Pairing of 22 active electrons in shells of a cubic grain: quasi-spin bounds

Above twelve frozen levels, the model keeps four levels at ε = 0, 1, 3, 4 (in model units), with room for 6, 4, 6, 6 time-reversed pairs. Of the 22 electrons, one in level 1 and one in level 3 stay unpaired (seniority 2), and their fixed energy 3 is left out. With p_j pairs in level j, and S₊ = Σ S_j₊ creating a pair in any state,
H = 2 p₂ + 6 p₃ + 8 p₄ − G S₊S₋, G = 0.2.
Bound the lowest energy E in this sector.

Bounds are rounded outwards (lower ones down, upper ones up), and the terms that go into them to the safe side. Gaps come from the printed numbers, unless stated otherwise.

Blocking leaves Ω = 5, 4, 5, 6 places for 10 pairs. The levels are quasi-spins 5/2, 2, 5/2, 3, with S_j₊S_j₋ = p_j(Ω_j − p_j + 1). The Fermi sea p = (5, 4, 1, 0) gives E ≤ 14 − 0.2·(5·1 + 4·1 + 1·5) = 11.2. The total quasi-spin is ≤ 10, so its Casimir gives S₊S₋ ≤ 10·11 = 110 and E ≥ 14 − 0.2·110 = −8. The state φ that attains 110 fills each level to 1/2, and has energy (1/2)·86 − 22 ≤ 21.00.

Schur complement. The state φ draws 10 of 20 places without replacement, so its energy variance is (10·10/19)·[580/20 − (86/20)²] ≤ 55.316. Orthogonal to φ the quasi-spin is ≤ 9, so S₊S₋ ≤ 9·10 and H ≥ 14 − 0.2·90 = −4. The lower root of (21 − E)(−4 − E) = 55.316 gives E ≥ −6.05.

Pair vibrations (RPA). Close the lowest two levels, with nine pairs and energy 8. Let b = S_j₋/√Ω_j above and S_j₊/√Ω_j below. Then b†b is at most the number of excitations and [b, b†] ≤ 1, so Bogoliubov's sum of squares for true bosons, if stable, still bounds H from below. Give the bosons the coupling 0.13, and bound the other 0.07 of G by the Casimir. The modes solve
5/z + 4/(z − 2) + 5/(6 − z) + 6/(8 − z) = 1/0.13.
At z = 4.462 the left side is at most 1.1206 + 1.6247 + 3.2510 + 1.6959 < 1/0.13, so this chemical potential is stable, and the roots below that are ≤ 0.571 and 3.316. Their shifts from the closed levels give the zero-point energy, and the extra pair counts at the chemical potential, so E ≥ 8 + 4.462 − (0.571 − 0) − (3.316 − 2) − 0.07·110 ≥ 2.87.

Barta. No off-diagonal element of H is positive, so E is at least the least local energy Hψ/ψ of any ψ > 0. With the amplitude Π x_j^p_j on each placement of the 10 pairs, Hψ/ψ = Σ 2ε_j p_j − G[10 + (Σ p_j/x_j)(Σ (Ω_j − p_j) x_j)]. For x = 1, 1, 0.35, 0.26, the five lowest of the 140 fillings p and the highest are
(5, 4, 1, 0): 14 − 0.2·(10 + 11.858·2.96) ≥ 4.98
(0, 0, 4, 6): 72 − 0.2·(10 + 34.506·9.35) ≥ 5.47
(0, 0, 5, 5): 70 − 0.2·(10 + 33.517·9.26) ≥ 5.92
(5, 3, 2, 0): 18 − 0.2·(10 + 13.715·3.61) ≥ 6.09
(5, 4, 0, 1): 16 − 0.2·(10 + 12.847·3.05) ≥ 6.16
(0, 4, 0, 6): 56 − 0.2·(10 + 27.077·6.75) ≥ 17.44
So E ≥ 4.98.

Two-level pieces. Write H as a sum of three pieces, each with one step of the spectrum and a share of G, so that E is at least the sum of their minima. With q pairs above level k, a piece is tridiagonal in q, for two quasi-spins that Perron–Frobenius makes maximal.
k | piece | quasi-spins | q | lowest ≥
1 | 2 q − 0.014 S₊S₋ | 5/2, 15/2 | 5 to 10 | 9.128
2 | 4 q − 0.148 S₊S₋ | 9/2, 11/2 | 1 to 10 | −1.287
3 | 2 q − 0.038 S₊S₋ | 7, 3 | 0 to 6 | −2.162
Piece 1 has diagonal (9.16, 11.048, 12.992, 14.992, 17.048, 19.16) and off-diagonal −0.014·(√300, √504, 24, √504, √300). Shifted by −9.128, its pivots are 0.0320, 0.0825, 2.67, 5.82, 7.90, 10 > 0.
Piece 3 has diagonal (−1.9, −0.28, 1.492, 3.416, 5.492, 7.72, 10.1) and off-diagonal −0.038·(√300, √540, √672, √672, √540, √300). Shifted by 2.162, its pivots are 0.262, 0.229, 0.242, 1.58, 7.04, 9.77, 12 > 0.
Summing all three, E ≥ 5.67.

The projected BCS state (S₁₊ + 0.67 S₂₊ + 0.18 S₃₊ + 0.11 S₄₊)¹⁰|blocked⟩/10! has a squared norm of about 0.0292, the t¹⁰ coefficient of (1 + t)⁵ (1 + 0.4489 t)⁴ (1 + 0.0324 t)⁵ (1 + 0.0121 t)⁶. It has ⟨p⟩ ≈ 4.66, 3.43, 1.26, 0.638 and, from unrounded values, Σ 2ε_j⟨p_j⟩ ≤ 19.5544 and ⟨S₊S₋⟩ ≥ 57.0038, so E ≤ 19.5544 − 0.2·57.0038 ≤ 8.154. Barta's least and greatest local energies Hψ/ψ for a converged ψ > 0 (140 components, 20 ms) give 8.095 ≤ E ≤ 8.096, with ⟨p⟩ ≈ 4.67, 3.46, 1.27, 0.598. That upper bound is a gain of 3.104 on the sea, of which this projected state misses 1.9%.

The column G = 0.2 gives the gap from each lower bound above to 8.096, as a share of that gain. The other two use their own gains, and retuned, unrounded bounds.
method | G = 0.05 | G = 0.2 | G = 0.8 | time
Casimir | 4263% | 519% | 50% | <1 ms
Schur | 5038% | 456% | 25% | <1 ms
bosons | 14% | 168% | 28% | 70 ms
Barta | 392% | 100% | 4.2% | 20 ms
two-level pieces | 302% | 78% | 2.3% | 30 ms